Where are the electrons of U³⁺?

The uranium ion U³⁺ has 89 electrons and a fixed nucleus, with H = Σᵢ(−½∇ᵢ² − 92/rᵢ) + W (continuum, nonrelativistic, atomic units), where W sums 1/rᵢⱼ over 3916 pairs. Let n count the electrons within R of the nucleus. Bound ⟨n⟩ in an exact ground state, of energy E, for R = 0.022, 0.074, 0.2, 0.55 and 2.5 bohr.

Bounds are rounded outwards (lower ones down, upper ones up). The gap and percentages come from the printed numbers.

The Hartree–Fock determinant [Rn] 5f³ ⁴I° gives E ≤ −25663. So for any number t, a lower bound L on H + tn gives, in the ground state, t⟨n⟩ ≥ L − E ≥ L + 25663. Smearing the 89 electrons to Gaussians of width s lowers their repulsion, and their difference from a screening charge (charges q shaped like exp(−r²/a²)) has a positive Coulomb energy. Dropping that square gives Onsager's inequality W ≥ Σᵢu(rᵢ) − D, with u(r) = maxₛ[Σq erf(r/√(a² + s²))/r − 1/(√(2π)s)] and D = ΣΣqq′/√(π(a² + a′²)). That leaves independent electrons, whose lowest levels we add up. At t = 0, (q, a) = (3.8, 0.023), (15.6, 0.086), (38.2, 0.27), (30.1, 0.87) gives D ≤ 9858.45 (the unrounded sum of self-energies near 250, 1129, 2156, 415 and cross terms near 751, 604, 148, 2373, 606, 1424). At a few radii, with one term for each Gaussian and the smeared electron's self-energy last, adding the terms as rounded:

r | best s | u(r) | screened charge 92 − ru
0.01 | 0.012 | 157 + 202 + 159 + 39 − 33 = 524 | 86.8
0.03 | 0.017 | 109 + 193 + 159 + 39 − 23 = 477 | 77.7
0.1 | 0.035 | 38.0 + 136.1 + 151.5 + 38.8 − 11.4 = 353.0 | 56.7
0.3 | 0.084 | 12.7 + 52.0 + 110.3 + 37.4 − 4.7 = 207.7 | 29.7
1 | 0.30 | 3.80 + 15.60 + 38.18 + 26.36 − 1.33 = 82.61 | 9.4
3 | 1.2 | 1.27 + 5.20 + 12.73 + 9.99 − 0.33 = 28.86 | 5.4

Lower bounds on the filled levels of −½∇² − 92/r + u are 1s² −3722.75, 2s² −651.41, 2p⁶ −632.09, 3s² −166.72, 3p⁶ −156.83, 3d¹⁰ −137.89, 4s² −43.59, 4p⁶ −38.95, 4d¹⁰ −30.17, 4f¹⁴ −17.98, 5s² −10.75, 5p⁶ −8.91, 5d¹⁰ −5.64, 6s² −2.76, 6p⁶ −2.24, 5f³ −1.89, so E ≥ −16224.47 − 9858.45 ≥ −26083. That gap, 420 or 1.6% of the upper bound's size, gets divided by t, so t can't be small, while a large t distorts the atom.

The term tn is a barrier of radius R for t > 0, which bounds the count from below, and a well for t < 0, which bounds it from above. The screening is refitted each time. The table has the best t tried from a round series, and, if that gives information, a smaller and a larger one.

R | t | L | count
0.022 | 1000 | −24167 | ≥ 1.4
0.022 | 2000 | −22483 | ≥ 1.5
0.022 | 5000 | −19257 | ≥ 1.2
0.022 | −700 | −27572 | ≤ 2.8
0.022 | −1500 | −29447 | ≤ 2.6
0.022 | −3000 | −33652 | ≤ 2.7
0.074 | 150 | −24639 | ≥ 6.8
0.074 | 300 | −23317 | ≥ 7.8
0.074 | 700 | −20525 | ≥ 7.3
0.074 | −150 | −27661 | ≤ 13.4
0.074 | −300 | −29393 | ≤ 12.5
0.074 | −700 | −34908 | ≤ 13.3
0.2 | 70 | −24165 | ≥ 21.4
0.2 | 150 | −22234 | ≥ 22.8
0.2 | 300 | −19771 | ≥ 19.6
0.2 | −50 | −27592 | ≤ 38.6
0.2 | −100 | −29261 | ≤ 36.0
0.2 | −200 | −33101 | ≤ 37.2
0.55 | 20 | −24912 | ≥ 37.5
0.55 | 50 | −23398 | ≥ 45.3
0.55 | 100 | −21580 | ≥ 40.8
0.55 | −20 | −27327 | ≤ 83.2
0.55 | −50 | −29429 | ≤ 75.4
0.55 | −100 | −33574 | ≤ 79.2
2.5 | 20 | −24569 | ≥ 54.7
2.5 | 50 | −22753 | ≥ 58.2
2.5 | 100 | −20398 | ≥ 52.6
2.5 | −700 | −88380 | ≤ 89.6 (no information)

For the barrier of height 300 and radius 0.074, (q, a) = (3.4, 0.023), (15, 0.095), (37.4, 0.27), (31.8, 0.84) gives D ≤ 9325.15 and, per electron, the lower bounds 1s² −3462.32, 2s² −510.05, 2p⁶ −450.59, 3s² −144.07, 3p⁶ −133.30, 3d¹⁰ −127.30, 4s² −38.60, 4p⁶ −34.28, 4d¹⁰ −27.47, 4f¹⁴ −20.45, 5s² −9.37, 5p⁶ −7.70, 5d¹⁰ −4.94, 6s² −2.53, 5f⁹ −2.10, so H + tn ≥ −13991.40 − 9325.15 ≥ −23317. Hence ⟨n⟩ ≥ (−23317 + 25663)/300 ≥ 7.8.

For the well of depth 300 and radius 0.074, (q, a) = (3.5, 0.022), (16.4, 0.074), (37.6, 0.26), (29.8, 0.85) gives D ≤ 10447.34 and, per electron, the lower bounds 1s² −3984.40, 2p⁶ −848.57, 2s² −831.97, 3s² −182.23, 3p⁶ −170.76, 3d¹⁰ −170.73, 4s² −46.77, 4p⁶ −41.85, 4d¹⁰ −37.49, 4f¹⁴ −15.94, 5s² −11.69, 5p⁶ −9.75, 5d¹⁰ −7.32, 6s² −3.10, 6p⁶ −2.54, 5f³ −1.86, so H + tn ≥ −18945.28 − 10447.34 ≥ −29393. Hence ⟨n⟩ ≤ (−29393 + 25663)/(−300) ≤ 12.5.

Taking the best rows, and that the count lies between 0 and 89:

R | subshells with ⟨r⟩ < R | determinant's count | certified count | enclosed charge 92 − ⟨n⟩
0.022 | 1s | 2.0 | 1.5 to 2.6 | 89.4 to 90.5
0.074 | 1s 2s 2p | 10.0 | 7.8 to 12.5 | 79.5 to 84.2
0.2 | 1s 2s 2p 3s 3p 3d | 28.5 | 22.8 to 36.0 | 56.0 to 69.2
0.55 | 1s 2s 2p 3s 3p 3d 4s 4p 4d 4f | 59.8 | 45.3 to 75.4 | 16.6 to 46.7
2.5 | 1s 2s 2p 3s 3p 3d 4s 4p 4d 4f 5s 5p 5d 5f 6s 6p | 87.9 | 58.2 to 89.0 | 3.0 to 33.8

The intervals span 55%, 47%, 46%, 50% and 35% of the determinant's counts. On average at most 30.8 electrons lie beyond 2.5 bohr.